Intermediate Hamiltonians for a potential that changes its power

In the continuum in three dimensions, H = −∇² + V(r) (ħ = 1, mass ½), with V(r) = 4r⁴/(1 + r²). Bound the lowest level E with ℓ = 0 and with ℓ = 1, by splitting off a solvable harmonic Hamiltonian H₀ and projecting the rest on N functions. Errors, in brackets, are relative to the kinetic energy.

Bounds are rounded outwards (lower ones down, upper ones up). Errors come from the printed numbers.

Write H = H₀ + W with W > 0. By Cauchy–Schwarz, W ≥ Σ|i⟩(B⁻¹)ᵢⱼ⟨j| for any N functions, where Bᵢⱼ = ⟨i|1/W|j⟩. Bazley takes H₀'s lowest eigenstates, so the levels are bounded below by those of an N×N matrix, but capped at the first level of H₀ that is left out. Ritz's upper bound uses ⟨i|W|j⟩ in place of B⁻¹. Integrals and eigenvalues are enclosed in interval arithmetic, and errors are measured from the middle of a validated node count's interval. The tables give that matrix's lowest eigenvalue, the cap, and the resulting bounds.

For ℓ = 0, 4.45534917 < E < 4.45534918, with a kinetic energy near 2.62, and the next level is between 11.870645 and 11.870647, with a kinetic energy near 6.64. The base potential 4r² − 4.1 leaves W = 0.1(41 + r²)/(1 + r²). H₀'s levels begin 1.9, 9.9 and 17.9, and its first two reduced radial functions are r e^(−r²) and (1 − 4r²/3)r e^(−r²). In the first, ⟨1/W⟩ ≈ 0.417147, whose inverse 2.39724 replaces ⟨W⟩ ≈ 2.61618. For N = 2, with normalized functions, B ≈ [[0.4171469, −0.1373615], [−0.1373615, 0.6350398]] and B⁻¹ ≈ [[2.58108, 0.558297], [0.558297, 1.69547]].
N | matrix's lowest | cap | lower | Ritz | lower, next level
1 | 4.297 | 9.9 | 4.29 (6.3%) | 4.517 (2.4%) | 9.90 (30%)
2 | 4.4375 | 17.9 | 4.437 (0.70%) | 4.4578 (0.094%) | 11.63 (3.6%)
3 | 4.45213 | 25.9 | 4.4521 (0.12%) | 4.45561 (0.010%) | 11.832 (0.58%)
4 | 4.454600 | 33.9 | 4.45460 (0.029%) | 4.455392 (0.0016%) | 11.8621 (0.13%)
6 | 4.4552857 | 49.9 | 4.455285 (0.0024%) | 4.4553515 (0.000089%) | 11.86995 (0.010%)

Lowering the base to 4r² − 16 makes W more nearly constant, but lowers the caps. In its lowest state, ⟨1/W⟩ ≈ 0.0690555, whose inverse 14.4811 replaces ⟨W⟩ ≈ 14.5162. For N = 2, with normalized functions, B ≈ [[0.0690555400, −0.00321311830], [−0.00321311830, 0.0724020829]] and B⁻¹ ≈ [[14.5110616, 0.643983650], [0.643983650, 13.8403366]].
N | matrix's lowest | cap | lower | Ritz | lower, next level
1 | 4.4811 | −2 | −2.00 (246%) | 4.517 (2.4%) | −2.0 (209%)
2 | 4.454908 | 6 | 4.45490 (0.017%) | 4.4578 (0.094%) | 6.00 (88%)
3 | 4.455143 | 14 | 4.45514 (0.0080%) | 4.45561 (0.010%) | 11.8695 (0.017%)
4 | 4.4552894 | 22 | 4.455289 (0.0023%) | 4.455392 (0.0016%) | 11.87010 (0.0082%)
6 | 4.45534334 | 38 | 4.4553433 (0.00022%) | 4.4553515 (0.000089%) | 11.870586 (0.00090%)
The cap sets the lower bound on E at N = 1.
The lowered base gives the better lower bound on E at N = 2, 3, 4 and 6.

For ℓ = 1, 7.93379845 < E < 7.93379846, with a kinetic energy near 4.57, and the next level is between 15.610536 and 15.610537, with a kinetic energy near 8.63. With the base 4r² − 4.1, H₀'s levels begin 5.9, 13.9 and 21.9, and its first two reduced radial functions are r²e^(−r²) and (1 − 4r²/5)r²e^(−r²). In the first, ⟨1/W⟩ ≈ 0.529302, whose inverse 1.88928 replaces ⟨W⟩ ≈ 2.07842. For N = 2, with normalized functions, B ≈ [[0.529302, −0.173274], [−0.173274, 0.739796]] and B⁻¹ ≈ [[2.04617, 0.479251], [0.479251, 1.46397]].
N | matrix's lowest | cap | lower | Ritz | lower, next level
1 | 7.789 | 13.9 | 7.78 (3.4%) | 7.979 (0.99%) | 13.90 (20%)
2 | 7.9153 | 21.9 | 7.915 (0.41%) | 7.9361 (0.050%) | 15.39 (2.6%)
3 | 7.93025 | 29.9 | 7.9302 (0.079%) | 7.93407 (0.0059%) | 15.572 (0.45%)
4 | 7.932938 | 37.9 | 7.93293 (0.019%) | 7.933845 (0.0010%) | 15.6016 (0.10%)
6 | 7.9337217 | 53.9 | 7.933721 (0.0017%) | 7.9338011 (0.000058%) | 15.60976 (0.0090%)

Lowering the base to 4r² − 16 makes W more nearly constant, but lowers the caps. In its lowest state, ⟨1/W⟩ ≈ 0.0716790, whose inverse 13.9511 replaces ⟨W⟩ ≈ 13.9784. For N = 2, with normalized functions, B ≈ [[0.0716790401, −0.00294616317], [−0.00294616317, 0.0737061945]] and B⁻¹ ≈ [[13.974038, 0.55856629], [0.55856629, 13.589708]].
N | matrix's lowest | cap | lower | Ritz | lower, next level
1 | 7.9511 | 2 | 2.00 (130%) | 7.979 (0.99%) | 2.0 (158%)
2 | 7.933288 | 10 | 7.93328 (0.011%) | 7.9361 (0.050%) | 10.00 (65%)
3 | 7.933576 | 18 | 7.93357 (0.0050%) | 7.93407 (0.0059%) | 15.6093 (0.014%)
4 | 7.9337318 | 26 | 7.933731 (0.0015%) | 7.933845 (0.0010%) | 15.60998 (0.0064%)
6 | 7.93379158 | 42 | 7.9337915 (0.00015%) | 7.9338011 (0.000058%) | 15.610471 (0.00076%)
The cap sets the lower bound on E at N = 1.
The lowered base gives the better lower bound on E at N = 2, 3, 4 and 6.